The magnetization curve of the spin-(½, 1) XXZ chain with single-ion anisotropy

Each cell n ∈ ℤ has spins aₙ and bₙ of lengths ½ and 1 (ħ = 1), and

H = H₀ − h Sᶻ_total, with H₀ = Σₙ [−(aˣₙbˣₙ + aʸₙbʸₙ) − (bˣₙaˣₙ₊₁ + bʸₙaʸₙ₊₁) − 0.25 (aᶻₙbᶻₙ + bᶻₙaᶻₙ₊₁) + 0.5 (bᶻₙ)²].

Bound M, the ground state's Sᶻ per cell, for h ≥ 0.

Bounds on energies, M and h are rounded outwards (lower ones down, upper ones up). Widths come from the printed bounds.

Let e(h) be the ground-state energy per cell. At h = 0.8, the translates of

K = −0.35 (aˣ₁bˣ₁ + aʸ₁bʸ₁) − 0.65 (aˣ₂bˣ₂ + aʸ₂bʸ₂) − (bˣ₁aˣ₂ + bʸ₁aʸ₂) − 0.15 aᶻ₁bᶻ₁ − 0.1 aᶻ₂bᶻ₂ − 0.25 bᶻ₁aᶻ₂ + 0.35 (bᶻ₁)² + 0.15 (bᶻ₂)² − 0.1 aᶻ₁ − 0.7 aᶻ₂ − 0.55 bᶻ₁ − 0.25 bᶻ₂

add up to H. The lowest sectors of K begin at −1.071 for total Sᶻ = 0 (10 states), −1.2481 for 1 (8), −1.242 for 2 (4) and −0.95 for 3 (1). So e(0.8) ≥ −1.249.

Below, L ≤ e comes in the same way from clusters of up to nine spins, with optimized weights. These are separate certificates, which are not printed, and L(0.8) = −1.2119 improves on the bound from K. A matrix-product state with ⟨H₀⟩ ≤ ε and magnetization m (both rounded safely) gives e ≤ U = ε − hm, rounded up. Reversing all spins shows that M ≥ 0 for h > 0. A ground state at h is a trial state at h′, so (h′ − h)M ≤ U(h) − L(h′), and the best h′ on each side gives the last column. A cluster certificate proves M = 1.5 for h > 1.339.

h | ε | m | U | L | proved M
0 | −0.9073 | 0 | −0.9073 | −0.921 | within ±0.17
0.2 | −0.8887 | 0.1867 | −0.926 | −0.94 | 0.02 to 0.35
0.4 | −0.8326 | 0.3737 | −0.982 | −0.995 | 0.21 to 0.52
0.6 | −0.749 | 0.5426 | −1.0745 | −1.085 | 0.39 to 0.69
0.8 | −0.6142 | 0.735 | −1.2022 | −1.2119 | 0.58 to 0.88
1 | −0.4324 | 0.9368 | −1.3692 | −1.3775 | 0.78 to 1.08
1.2 | −0.173 | 1.1717 | −1.579 | −1.5842 | 1.00 to 1.36
1.4 | 0.25 | 1.5 | −1.85 | −1.85 | 1.5

The trial magnetization rises at every step of this grid until it saturates.

At h = 0.6, the rows 0.4 and 0.8 give (−0.995 + 1.0745)/0.2 ≤ M ≤ (−1.0745 + 1.2119)/0.2. That interval depends on the cluster (a run of sites in the order a₁, b₁, a₂, …) as follows. The row a₁…b₂ beats the −1.249 of K on the same cluster, because K has simple weights in place of the optimal ones.

best of up to three clusters of each length, by the sum of both L | L(0.4) | L(0.8) | M(0.6) | width, as a part of saturation | time
b₁a₂b₂ | −1.098 | −1.287 | 0 to 1.07 | 71% | 0.05 s
a₁…b₂ | −1.044 | −1.246 | 0.15 to 0.86 | 47% | 0.07 s
b₁…b₃ | −1.025 | −1.239 | 0.24 to 0.83 | 39% | 0.2 s
a₁…b₃ | −1.008 | −1.225 | 0.33 to 0.76 | 29% | 0.4 s
b₁…b₄ | −1.003 | −1.221 | 0.35 to 0.74 | 26% | 1 s
a₁…b₄ | −0.997 | −1.218 | 0.38 to 0.72 | 23% | 4 s
first table (up to 9 spins) | −0.995 | −1.2119 | 0.39 to 0.69 | 20% | 9 s

The rounded table can't prove an exactly flat plateau, but it limits how wide one can be. A state of magnetization M has ⟨H₀⟩ ≥ L + hM for every row of the first table. To be a ground state it must lie at or below every trial energy, which is possible only between the fields listed here for chosen values of M.

M | ⟨H₀⟩ ≥ | lowest h | highest h
0 | −0.921 | 0 | (−0.8887 + 0.921)/0.1867 ≤ 0.18
1/2 | −0.785 | (−0.785 + 0.8326)/(0.5 − 0.3737) ≥ 0.37 | (−0.6142 + 0.785)/(0.735 − 0.5) ≤ 0.73
1 | −0.3775 | (−0.3775 + 0.6142)/(1 − 0.735) ≥ 0.89 | (−0.173 + 0.3775)/(1.1717 − 1) ≤ 1.20